Finite-size gap criteria for a qutrit chain with a matrix-product ground state

On an infinite chain with the states |0⟩, |1⟩, |2⟩, Ω has amplitudes ⋯A(s₁)A(s₂)⋯, where
A(0) = [[1,−1], [−2,−1]]
A(1) = [[1,2], [−1,1]]
A(2) = [[1,−1], [1,1]]
In H = Σhᵢ, each h projects 2 adjacent sites on the kernel of their density matrix in Ω. Bound the bulk gap Δ.

All bounds are rounded outwards (lower ones down, upper ones up). The percentage width comes from the printed bounds, as does the percentage after “at least”, which is rounded down.

The entries of A(s₁)A(s₂) give the 2-site states that occur in Ω:
(1,1): 3|00⟩ + 2|01⟩ − 3|10⟩ − |11⟩ + 3|12⟩ + 3|20⟩ + 2|21⟩
(1,2): |01⟩ − 2|02⟩ − 3|10⟩ + 4|11⟩ + |12⟩ + |21⟩ − 2|22⟩
(2,1): −|01⟩ − 3|02⟩ − 3|10⟩ − 2|11⟩ − |20⟩ + 2|22⟩
(2,2): 3|00⟩ − 5|01⟩ + |02⟩ − |11⟩ + 2|12⟩ − 2|20⟩ + 3|21⟩
They span 4 of 9 dimensions. Products of length 2 span all 2×2 matrices and 3 sites have exactly 4 zero-energy states. So on any longer stretch those differ only by their end indices, and Ω is the infinite chain's only one. The range of h is the orthogonal complement, spanned by these vectors:
2|00⟩ + |11⟩ − |12⟩ − |21⟩ + |22⟩
|00⟩ + 2|01⟩ − |11⟩ − 2|12⟩ − 2|20⟩ + 2|21⟩ − |22⟩
|00⟩ − 3|02⟩ + 2|10⟩ − |11⟩ − |12⟩ + |20⟩ + |21⟩ − 2|22⟩
|01⟩ + |10⟩ + |11⟩ + 4|12⟩ − 2|20⟩ − 2|21⟩ + 2|22⟩
2|00⟩ − |01⟩ − |10⟩ − |11⟩ − 4|21⟩ − 3|22⟩

H² is H plus anticommutators, and only those of overlapping terms can be negative. Projectors obey {h₁,h₂} ≥ −c(h₁ + h₂), where c² is the largest eigenvalue x < 1 of h₁h₂. Its distinct blocks with such an x above 0:
On the 27 states connected to |000⟩ h₁ and h₂ have ranks 15 and 15; x = 0.505
So c ≤ 0.711: H² ≥ (1 − 2c)H has coefficient −0.422 and fails.

Finite-size criteria. Let εₘ be the least nonzero level of m consecutive terms. Here ε₅ ≥ 0.2132, so for weights wⱼ the translates of (Σwⱼhⱼ)² sum to at least ε₅(Σwⱼ)²H/5, by Cauchy–Schwarz. That sum counts the products of terms n apart with weight qₙ = Σwⱼwⱼ₊ₙ. Compared with q₁H², it lacks only products of commuting terms, which are ≥ 0, and h² = h bounds its excess.
Knabe's flat weights: w = (1, 1, 1, 1, 1), q = (5, 4, 3, 2, 1), so 4H² + H ≥ (5²/5)·0.2132H, and Δ ≥ 0.0165.
Gosset and Mozgunov's j(m + 1 − j): w = (5, 8, 9, 8, 5), q = (259, 224, 154, 80, 25), so 224H² + 35H ≥ (35²/5)·0.2132H, and Δ ≥ 0.0769.

The transfer map E(X) = ΣA(s)XA(s)ᵀ is [[3,0,0,6], [−2,1,−1,2], [−2,−1,1,2], [6,2,2,3]] on X₁₁,X₁₂,X₂₁,X₂₂. From (x − 2)(x − 9)(x² + 3x − 8) = 0 its top eigenvalue is λ = 9, with left eigenvector L = [[23,6], [6,27]] and right R = diag(1, 1). The next in modulus is −4.70, so the correlation length is 1.54.

One site has density matrix [[169,−32,−41], [−32,181,−17], [−41,−17,100]]/450. A single mode Σₓe^(ikx)(Oₓ − ⟨O⟩)Ω is orthogonal to Ω, so Δ is at most its energy f/S, where f and S are the Fourier sums over all x of ⟨O₀†HOₓ⟩ and of the connected Cₓ = ⟨O₀†Oₓ⟩. Cₓ and S come from unrounded values:
O | ⟨O⟩ | C₀, C₁, C₂ | f | k | S | Δ ≤
|0⟩⟨0| | 169/450 | 0.235, −0.0299, 0.0159 | 0.344 − 0.0551 cos k | π | 0.361 | 1.11
|0⟩⟨1| | −16/225 | 0.397, −0.0184, 0.0365 | 0.4916 + 0.01578 cos k | π | 0.5683 | 0.838
|0⟩⟨2| | −41/450 | 0.214, −0.00904, 0.0369 | 0.2286 + 0.02495 cos k | π | 0.3651 | 0.558
|1⟩⟨0| | −16/225 | 0.370, −0.0184, 0.0365 | 0.316 + 0.00141 cos k | π | 0.542 | 0.581
|1⟩⟨1| | 181/450 | 0.240, −0.0378, 0.0190 | 0.2887 + 0.005303 cos k | π | 0.3962 | 0.716
|1⟩⟨2| | −17/450 | 0.221, 643/7500, 0.0209 | 0.181 + 0.0289 cos k | 0 | 0.444 | 0.473
|2⟩⟨0| | −41/450 | 0.367, −0.00904, 0.0369 | 0.5142 + 0.03584 cos k | π | 0.5184 | 0.923
|2⟩⟨1| | −17/450 | 0.401, 643/7500, 0.0209 | 0.498 + 0.0524 cos k | 0 | 0.624 | 0.883
|2⟩⟨2| | 2/9 | 14/81, 0, 0 | 0.290 + 0.0161 cos k | π | 14/81 | 1.59
Optimizing a plane wave of one tensor B that replaces the A's on 1, 2, 3, 4, 5 sites (8, 24, 72, 216, 648 parameters, 2 s) gives Δ ≤ 0.1440, 0.1406, 0.1403, 0.1403, 0.1403 at k = π.

The lower bounds from each length follow. A semidefinite program also finds a γ for which H² − γH splits into positive m-term pieces and positive distant products, so Δ ≥ γ.
m | largest matrix | εₘ ≥ | Knabe | Gosset–Mozgunov | unknowns in the program | γ | seconds
2 | 27 | 0.2892 | none | none | 15 | fails (≈ −0.12) | 0.01
3 | 81 | 0.2744 | none | none | 276 | 0.129 | 0.09
4 | 243 | 0.2319 | none | 0.0379 | 3003 | 0.1385 | 10
5 | 729 | 0.2132 | 0.0165 | 0.0769 | – | not run | 0.6

So 0.1385 ≤ Δ ≤ 0.1403, a width of 1.3% of the upper bound. The level ε₅ exceeds Δ by at least 51%.

Multiplying A(1) by t and rebuilding h gives these brackets, from γ on 3 terms and B on 4 sites:
t | correlation length | Δ
1/3 | 1.49 | 0.0329 to 0.0523
1/2 | 1.66 | 0.0761 to 0.0951
1 | 1.54 | 0.129 to 0.141
2 | 1.86 | 0 to 0.0253
3 | 3.66 | 0 to 0.00294
So t = 1 has a larger gap than t = 1/3, despite its longer correlation length.